Dicke model of 4 + 5 + 50 qubits with a diamagnetic term

Qubits with Pauli matrices X, Y, Z form groups of N = 4, 5 and 50, and Σₛ sums over group s. They couple to an untruncated mode through q = a + a† and yₛ = ΣₛXᵢ/√Nₛ. In units of a's quantum,
H = a†a + 0.125Σ₁Zᵢ + 0.75Σ₂Zᵢ + 2Σ₃Zᵢ + 0.25q² + 0.2qy₁ + 0.5qy₂ + 0.5qy₃.
Enclose the ground energy E over all spin sectors, and ⟨q²⟩.

Bounds and percentage ranges are rounded outwards (lower ends down, upper ends up), and product states' energies are rounded up. Gaps and percentage errors come from the printed numbers.

With |A|² = A†A, a†a = |a − a†|²/4 + q²/4 − 1/2, so the commuting coordinates x = (q, y₁, y₂, y₃) have the potential xᵀKx/4, with K = [2, 0.4, 1, 1; 0.4, 0, 0, 0; 1, 0, 0, 0; 1, 0, 0, 0]. The qubits' splittings are Δ = 0.25, 1.5, 4. If each group were an oscillator (Holstein–Primakoff), the squared frequencies would be the eigenvalues of diag(1, 0.25, 1.5, 4)(K + diag(0, 0.25, 1.5, 4)), so z⁴ − 20.3125z³ + 68.225625z² − 42.4575z + 0.9975 = 0 and z ≈ 0.0244, 0.776, 3.23, 16.3. The unrounded roots estimate E as (Σ√z − 6.75)/2 − 104.25 ≈ −104.1902455. A product state with ⟨X⟩ = 0, 0, 0, and each mode in its best Gaussian state, gives E ≤ −104.0428. Ritz's method on 2730 permutation-symmetric states about it gives E ≤ −104.1839, a gain of C ≈ 0.141.

From below, subtract |A|²/4 for one operator A on each mode and each qubit, as if the ground state were a Gaussian in x.
For a: A = (a − a†) + 1.276q + 0.303y₁ + 0.377y₂ + 0.192y₃. Its commutator leaves (1.276 − 1)/2 = 0.138.
For a qubit of group 1: A = −icY + 0.533(X − y₁/√4) + (0.146q + 0.427y₁ − 0.034y₂ − 0.007y₃)/√4. Its own X has the weight 0.533 + (0.427 − 0.533)/4 = 0.5065, so c = 0.25/0.5065 ≈ 0.49358 makes the commutator supply 0.125Z. In the sum over the group, Σ(X − y/√N)² = N − y² and its cross terms cancel, so the group costs 4(c² + 0.533²)/4 ≤ 0.5278.
For a qubit of group 2: A = −icY + 1.248(X − y₂/√5) + (0.449q − 0.084y₁ + 1.188y₂ − 0.016y₃)/√5. Its own X has the weight 1.248 + (1.188 − 1.248)/5 = 1.236, so c = 1.5/1.236 ≈ 1.21359, and the cost is 5(c² + 1.248²)/4 ≤ 3.7879.
For a qubit of group 3: A = −icY + 2.001(X − y₃/√50) + (0.383q − 0.028y₁ − 0.027y₂ + 1.991y₃)/√50. Its own X has the weight 2.001 + (1.991 − 2.001)/50 = 2.0008, so c = 4/2.0008 ≈ 1.9992, and the cost is 50(c² + 2.001²)/4 ≤ 100.0101.
Let W's rows be the linear forms in x that end each A. What is left of K is
K + diag(0, 0.533², 1.248², 2.001²) − WᵀW = [0.002218, −0.00053, 0.000841, 0.000661; −0.00053, 0.002111, −0.000677, −0.000783; 0.000841, −0.000677, 0.002146, 0.000143; 0.000661, −0.000783, 0.000143, 0.002751].
That is positive semidefinite, with the nonzero pivots 0.0022, 0.0020, 0.0017, 0.0023, so E ≥ 0.138 − 0.5278 − 3.7879 − 100.0101 = −104.1878.

With more digits, and with parts of W left out:
restriction | lower bound | gap/C | time
no x in the mode's A (adiabatic) | −104.751 | 4.0 | 20 ms
W diagonal | −105.513 | 9.4 | 20 ms
no q in the qubits' A | −104.360 | 1.2 | 20 ms
no y in the mode's A | −104.377 | 1.4 | 20 ms
no restriction | −104.1853 | 0.0099 | 20 ms
The oscillator estimate is too low by 3.5% to 4.6% of C.

Re-optimized squares give H + 0.05q² ≥ −104.1367 and H − 0.05q² ≥ −104.2406. Subtracting E ≤ −104.1839 and dividing shows 0.944 ≤ ⟨q²⟩ ≤ 1.134 in the ground state, where a's vacuum has 1.

With one thing changed, and C taken afresh in each row:
change | product state's ⟨X⟩ | its energy | oscillator estimate | E | gap/C
mode–qubit couplings × 0.25 | 0, 0, 0 | −104.0428932 | −104.0498730 | [−104.0498726, −104.0498672] | 7.7e-4
× 0.5 | 0, 0, 0 | −104.042893 | −104.071944 | [−104.071860, −104.071832] | 9.7e-4
× 0.75 | 0, 0, 0 | −104.04289 | −104.11358 | [−104.11293, −104.11273] | 0.0029
× 1.5 | 0.95, 0.75, 0.133 | −104.749 | unstable | [−105.004, −104.908] | 0.60
× 2 | 0.994, 0.956, 0.362 | −109.249 | unstable | [−109.492, −109.388] | 0.75
each N × 4 | 0, 0, 0 | −416.79289 | −416.94025 | [−416.93882, −416.93831] | 0.0035
each N × 20 | 0, 0, 0 | −2084.79289 | −2084.94025 | [−2084.93996, −2084.93982] | 9.5e-4